Order of two Bloch levels at M in a hexagonal lattice with space group P6cc

A particle in the infinite continuum has H = −∇² + V, with

V = −0.8 C₁ + 0.4 C₂
C₁ = sin 2z
C₂ = [cos(3x − 2y) − cos(3x − y) − cos(2x − 3y) + cos(2x + y) + cos(x − 3y) − cos(x + 2y)] cos z

The coordinates are the phases bᵢ·r of the cell's reciprocal basis, so ∇² = ∂x² + ∂x∂y + ∂y² + 0.5∂z², with energies in units of ħ²b₁²/2m. Reciprocal vectors G = (h, j, l) have integer entries, and |G|² = h² + hj + j² + 0.5l².

At Bloch vector k = (1/2, 0, 0), sector A is odd under (x, y, z) → (−x, −x + y, z + π) and (−x, −y, z). Sector B is even under (−x, −x + y, z + π) and (x, x − y, z + π). Bound their lowest levels, E_A and E_B, and Δ = E_B − E_A.

Bounds and percentage ranges are rounded outwards (lower limits down, upper ones up), and each term in a sum's upper bound is rounded up. Percentages and bounds on Δ come from the printed numbers.

Term by term V ≥ −(0.8×1 + 0.4×6) = −3.2, and subdividing the cell proves V ≥ v = −2.04.

Sector A has symmetrized waves of kinetic energy 0.25, 1.25, 1.25, …, of which eight are needed.

function | kinetic energy t | mean square
f₁ = sin(x/2) | 0.25 | 1/2
f₂ = sin(x/2) sin 2z | 2.25 | 1/4
f₃ = sin(5x/2 − y) cos z − sin(3x/2 + y) cos z | 5.25 | 1/2
f₄ = sin(5x/2 − 2y) cos z − sin(x/2 + 2y) cos z | 5.75 | 1/2
f₅ = sin(3x/2 − 3y) cos z | 7.25 | 1/4
f₆ = sin(5x/2 − 3y) cos z + sin(x/2 − 3y) cos z | 8.25 | 1/2
f₇ = sin(7x/2 − 2y) cos z − sin(3x/2 + 2y) cos z | 9.75 | 1/2
f₈ = sin(7x/2 − y) cos z − sin(5x/2 + y) cos z | 10.25 | 1/2

C₁f₁ = f₂
C₂f₁ = (1/2) f₃ − (1/2) f₄ + f₅ − (1/2) f₆ + (1/2) f₇ − (1/2) f₈
Vf₁ = −0.8 f₂ + 0.2 f₃ − 0.2 f₄ + 0.4 f₅ − 0.2 f₆ + 0.2 f₇ − 0.2 f₈

So f₁ has energy θ = 0.25, and squared couplings (after normalization) w₂ = 0.8²/2 = 0.32, w₃ = 0.2² = 0.04, w₄ = 0.2² = 0.04, w₅ = 0.4²/2 = 0.08, w₆ = 0.2² = 0.04, w₇ = 0.2² = 0.04 and w₈ = 0.2² = 0.04. Orthogonal to f₁, H ≥ t + v ≥ 1.25 − 2.04 = −0.79. By the Schur complement, any E below −0.79 with Σ w/(t + v − E) ≤ θ − E is a lower bound. At E = −0.8 the sum is 0.32/1.01 + 0.04/4.01 + 0.04/4.51 + 0.08/6.01 + 0.04/7.01 + 0.04/8.51 + 0.04/9.01 ≤ 0.317 + 0.010 + 0.009 + 0.014 + 0.006 + 0.005 + 0.005 = 0.366, and θ − E = 1.05, so E_A ≥ −0.8. Temple's inequality gives nothing from f₁, since −0.79, the bound on the sector's second level, doesn't exceed θ. V averages 0 in f₂, so f₁ + u f₂ has energy (0.25 − 0.8 u + 1.125 u²)/(1 + 0.5 u²), and u = 0.37 gives E_A ≤ 0.11.

Sector B starts at t = 0.25, 0.75, 1.75, …, of which seven are needed.

function | t | mean square
g₁ = cos(x/2) | 0.25 | 1/2
g₂ = cos(x/2) sin 2z | 2.25 | 1/4
g₃ = cos(5x/2 − y) cos z − cos(3x/2 + y) cos z | 5.25 | 1/2
g₄ = cos(5x/2 − 2y) cos z − cos(x/2 + 2y) cos z | 5.75 | 1/2
g₅ = cos(5x/2 − 3y) cos z − cos(x/2 − 3y) cos z | 8.25 | 1/2
g₆ = cos(7x/2 − 2y) cos z − cos(3x/2 + 2y) cos z | 9.75 | 1/2
g₇ = cos(7x/2 − y) cos z − cos(5x/2 + y) cos z | 10.25 | 1/2

C₁g₁ = g₂
C₂g₁ = −(1/2) g₃ + (1/2) g₄ − (1/2) g₅ + (1/2) g₆ − (1/2) g₇
Vg₁ = −0.8 g₂ − 0.2 g₃ + 0.2 g₄ − 0.2 g₅ + 0.2 g₆ − 0.2 g₇

Here θ = 0.25, and w₂ = 0.8²/2 = 0.32, w₃ = 0.2² = 0.04, w₄ = 0.2² = 0.04, w₅ = 0.2² = 0.04, w₆ = 0.2² = 0.04 and w₇ = 0.2² = 0.04. E must stay below 0.75 − 2.04 = −1.29. At E = −1.3 the sum is 0.32/1.51 + 0.04/4.51 + 0.04/5.01 + 0.04/7.51 + 0.04/9.01 + 0.04/9.51 ≤ 0.212 + 0.009 + 0.008 + 0.006 + 0.005 + 0.005 = 0.245, and θ − E = 1.55, so E_B ≥ −1.3. Temple fails, as −1.29 ≤ θ. V averages 0 in g₂, so g₁ + u g₂ has energy (0.25 − 0.8 u + 1.125 u²)/(1 + 0.5 u²), and u = 0.37 gives E_B ≤ 0.11.

So far −1.41 ≤ Δ ≤ 0.91, which leaves the order open. Now let P project on a sector's n functions of least kinetic energy, listed above or not. Ritz's upper bound ignores the rest. Schur's lower bound keeps the couplings to them, but lowers V to −2.04 among them. Aronszajn's lowers W = V + 2.04 ≥ 0 to WP(PWP)⁻¹PW, and also bounds the second level, which Temple's inequality needs.

sector | n | Ritz (upper) | Schur | Aronszajn | Temple | (upper − best lower)/splitting | time
A | 1 | 0.25 | −0.80 | −0.80 | no bound | 9477% | 4 ms
A | 3 | 0.25 | −0.37 | −0.30 | no bound | 4964% | 4 ms
A | 9 | 0.102 | 0.043 | 0.046 | −0.382 | 505% | 6 ms
A | 24 | 0.094 | 0.048 | 0.050 | −0.291 | 397% | 11 ms
A | 56 | 0.0642 | 0.0582 | 0.0583 | −0.0091 | 53% | 24 ms
A | 125 | 0.059359 | 0.059271 | 0.059273 | 0.056849 | 0.78% | 70 ms
A | 180 | 0.059322 | 0.059275 | 0.059276 | 0.057807 | 0.42% | 0.1 s
B | 1 | 0.25 | −1.30 | −1.30 | no bound | 1.4×10⁴% | 5 ms
B | 3 | 0.25 | −0.36 | −0.28 | no bound | 4783% | 3 ms
B | 8 | 0.102 | 0.057 | 0.060 | −1.618 | 379% | 4 ms
B | 18 | 0.102 | 0.058 | 0.060 | −0.360 | 379% | 7 ms
B | 42 | 0.080 | 0.068 | 0.068 | −0.110 | 108% | 18 ms
B | 96 | 0.070436 | 0.070359 | 0.070360 | 0.067471 | 0.69% | 51 ms
B | 181 | 0.070394 | 0.070363 | 0.070364 | 0.068958 | 0.27% | 0.2 s

Hence 0.011042 ≤ Δ ≤ 0.011118, and A is lower. The table's percentages take the splitting as 0.01108. Among all the levels at this k (uncertified), E_A is band 1 and E_B is band 2.

First-order perturbation theory gives Δ = 0, missing the splitting. Second order gives 0.25 − 0.32/2 − 0.04/5 − 0.04/5.5 − 0.08/7 − 0.04/8 − 0.04/9.5 − 0.04/10 ≈ 0.0501 for A, which is provably too low, by 82% to 84% of |Δ|. For B it gives 0.25 − 0.32/2 − 0.04/5 − 0.04/5.5 − 0.04/8 − 0.04/9.5 − 0.04/10 ≈ 0.0615, which is provably too low, by about 80% of |Δ|.

Against E_A ≈ 0.0593, at n = 9 the Ritz value, 0.1011, is 0.0418 too high and the Schur bound, 0.0438, is 0.0155 too low. The omitted part of the state has mean kinetic energy 7.0 and mean potential −0.4 (uncertified), where the bound assumes −2.04. Giving every omitted function the least of their kinetic energies, 3.25, makes the Schur bound −0.1270, which multiplies its error by 12. Using the floor −3.2 instead makes the Schur bound −0.0030, which multiplies its error by 4.0.